Handy–Bessis bounds for a symmetric top in the potential 4 cos θ − 12 cos⁴θ, with M = 1 and K = −1

A symmetric top, whose axis is at an angle θ to a field, has H = J² + V with V = 4 cos θ − 12 cos⁴θ. Energies are in units of the rotational constant B, and leave out the constant (A − B)K². The angular momentum is M = 1 about the field and K = −1 about the axis, and J is not truncated. Bound the lowest level of this sector, E₀.

Bounds, including derived ones, are rounded outwards (lower ones down, upper ones up). Widths and widening factors come from the printed numbers, and keep two significant digits.

Let z = cos θ, with a prime for d/dz. The lowest state has no node, so μₜ = ∫zᵗ Gψ dz, with G = (1 − z), are the moments of a positive measure. For a test function Gh, (H − E)Gh = GR with
  R = (z² − 1)h″ + (4z + 2)h′ + (−12z⁴ + 4z + 2 − E)h.
At E = E₀, ∫GRψ dz = 0. Taking h = zᵗ gives
  −12μₜ₊₄ + 4μₜ₊₁ + [(t + 1)(t + 2) − E]μₜ + 2tμₜ₋₁ − t(t − 1)μₜ₋₂ = 0
With μ₀ = 1, in terms of E, μ₁, μ₂ and μ₃,
  μ₄ = (2 − E + 4μ₁)/12
  μ₅ = (2 + 6μ₁ − Eμ₁ + 4μ₂)/12
  μ₆ = (−2 + 4μ₁ + 12μ₂ − Eμ₂ + 4μ₃)/12
  μ₇ = (2 − E − 14μ₁ + 18μ₂ + 60μ₃ − 3Eμ₃)/36

Their Hankel matrix must be positive, also when weighted by 1 − z². For instance,
  μ₂μ₄ − μ₃² = (2μ₂ − Eμ₂ + 4μ₁μ₂ − 12μ₃²)/12 ≥ 0
  μ₄μ₆ − μ₅² = (−8 + 2E − 24μ₁ + 8μ₂ − 14Eμ₂ + E²μ₂ + 8μ₃ − 4Eμ₃ − 20μ₁² + 12Eμ₁² − E²μ₁² + 4Eμ₁μ₂ + 16μ₁μ₃ − 16μ₂²)/144 ≥ 0
Where that fails, some h has R > 0, which the integral above forbids at E₀. At E = −10,
  h = z² + z + 0.46
  h′ = 2z + 1
  h″ = 2
  R = −12z⁶ − 12z⁵ − 5.52z⁴ + 4z³ + 26z² + 21.84z + 5.52
R is positive for −1 < z < 1. As h > 0 too, the local energy E + R/h exceeds E, and E₀ > −10 (Barta).
At E = −6.86,
  h = z⁶ + z⁵ + 0.5z⁴ − 0.2z³ + 0.3z² − 0.06z + 0.13
  h′ = 6z⁵ + 5z⁴ + 2z³ − 0.6z² + 0.6z − 0.06
  h″ = 30z⁴ + 20z³ + 6z² − 1.2z + 0.6
  R = −12z¹⁰ − 12z⁹ − 6z⁸ + 6.4z⁷ + 63.26z⁶ + 63.58z⁵ − 3.93z⁴ − 20.172z³ − 1.782z² + 2.1484z + 0.4318
R is positive for −1 < z < 1, with minimum 0.013 at z ≈ −0.796. Also h > 0, so E₀ > −6.86.
At E = −5.5,
  h = −z⁴ + 3z³ + 3z² + 2.4z + 0.44
  h′ = −4z³ + 9z² + 6z + 2.4
  h″ = −12z² + 18z + 6
  R = 12z⁸ − 36z⁷ − 36z⁶ − 32.8z⁵ − 28.78z⁴ + 80.5z³ + 92.1z² + 23.36z + 2.1
R is positive for −1 < z < 1, with minimum 0.089 at z ≈ −0.836. Here h changes sign at z ≈ −0.235. Kept only where h < 0, so that hR < 0, the test function is a trial state of energy below E, so E₀ < −5.5.
At E = −6.6,
  h = −z⁶ + z⁴ + 1.5z³ + 0.2z² + 0.48z − 0.044
  h′ = −6z⁵ + 4z³ + 4.5z² + 0.4z + 0.48
  h″ = −30z⁴ + 12z² + 9z + 0.4
  R = 12z¹⁰ − 12z⁸ − 22z⁷ − 65z⁶ − 13.76z⁵ + 73.128z⁴ + 48.7z³ + 2.64z² − 2.328z + 0.1816
R is positive for −1 < z < 1, with minimum 0.0053 at z ≈ −0.570. Here h changes sign at z ≈ 0.0864, so E₀ < −6.6.
The table has the best bounds found as more moments are used, each with an exactly checked h. Diagonalization guides the search for E. The interval's width is relative to the first excitation energy in this sector, E₁ − E₀ ≈ 9.90.

moments up to | matrix size | E₀ | width | seconds
z⁴ | 3 | [−14.1, 3.4] | 1.8 | 0.02
z⁶ | 4 | [−9.3, −1.3] | 0.81 | 0.03
z⁸ | 5 | [−7.4, −5.8] | 0.16 | 0.03
z¹⁰ | 6 | [−6.83, −6.61] | 0.022 | 0.03
z¹² | 7 | [−6.739, −6.715] | 0.0024 | 0.04
z¹⁴ | 8 | [−6.7292, −6.7270] | 2.2×10⁻⁴ | 0.05
z¹⁶ | 9 | [−6.72823, −6.72806] | 1.7×10⁻⁵ | 0.06
z²⁰ | 11 | [−6.72814966, −6.72814906] | 6.1×10⁻⁸ | 0.09

With moments up to z¹⁰: leaving out the matrix weighted by 1 − z² widens the interval to [−109.0, −5.9], by a factor of 470.

E₀ is concave in the coefficient of z in V, with slope ⟨z⟩. The same method gives E₀ ≥ −5.8705894 at 3 and E₀ ≥ −7.5899492 at 5. The chords to E₀ ≤ −6.72814906 at 4 put ⟨z⟩ in [−0.8619, −0.8575], and diagonalization gives −0.8598.

Perturbation theory about the free top multiplies its lowest state by 1 + h₁ + h₂ + …, with
  h₁ = (−201z + 66z² − 20z³ + 45z⁴)/105
  h₂ = (−21044871z + 41379606z² − 27767100z³ + 11133075z⁴ − 18569040z⁵ + 5404700z⁶ − 1171800z⁷ + 1488375z⁸)/25467750
Its partial sums, of the terms as rounded, compare with the best bounds on E₀ as follows.

order | energy term | sum | (sum − nearer bound)/(E₁ − E₀)
0 and 1 | −108/35 ≈ −3.09 | −3.09 | 0.37
2 | ≈ −4.90 | −7.99 | −0.13
3 | ≈ −0.52 | −8.51 | −0.18
4 | ≈ 3.70 | −4.81 | 0.19
5 | ≈ 0.51 | −4.30 | 0.25
6 | ≈ −6.42 | −10.72 | −0.40

Let E* be the lowest level for M = 2. With test functions (1 − z)^(3/2) (1 + z)^(1/2) h,
  R = (z² − 1)h″ + (6z + 2)h′ + (−12z⁴ + 4z + 6 − E)h
  −12μₜ₊₄ + 4μₜ₊₁ + [(t + 2)(t + 3) − E]μₜ + 2tμₜ₋₁ − t(t − 1)μₜ₋₂ = 0
  μ₄ = (6 − E + 4μ₁)/12
  μ₅ = (2 + 12μ₁ − Eμ₁ + 4μ₂)/12
  μ₆ = (−2 + 4μ₁ + 20μ₂ − Eμ₂ + 4μ₃)/12
At E = 1.4,
  h = z⁶ − 0.6z³ + 0.66z² − 0.55z + 0.58
  h′ = 6z⁵ − 1.8z² + 1.32z − 0.55
  h″ = 30z⁴ − 3.6z + 1.32
  R = −12z¹⁰ + 11.2z⁷ + 62.68z⁶ + 18.6z⁵ − 39.36z⁴ − 14.52z³ + 6.476z² + 2.73z + 0.248
R is positive for −1 < z < 1, with minimum 0.0082 at z ≈ −0.175. Also h > 0, so E* > 1.4.
At E = 1.7,
  h = −z⁶ + 4z⁵ + 2z³ − 2.6z² + 3.3z − 2.44
  h′ = −6z⁵ + 20z⁴ + 6z² − 5.2z + 3.3
  h″ = −30z⁴ + 80z³ + 12z − 5.2
  R = 12z¹⁰ − 48z⁹ − 28z⁷ − 23.1z⁶ + 165.6z⁵ + 107.28z⁴ − 33.8z³ − 22.38z² + 1.83z + 1.308
R is positive for −1 < z < 1, with minimum 0.040 at z ≈ −0.790. Here h changes sign at z ≈ 0.724, so E* < 1.7.
Moments up to z²⁰ put E* in [1.55017570, 1.55017612], and E* − E₀ in [8.27832476, 8.27832578].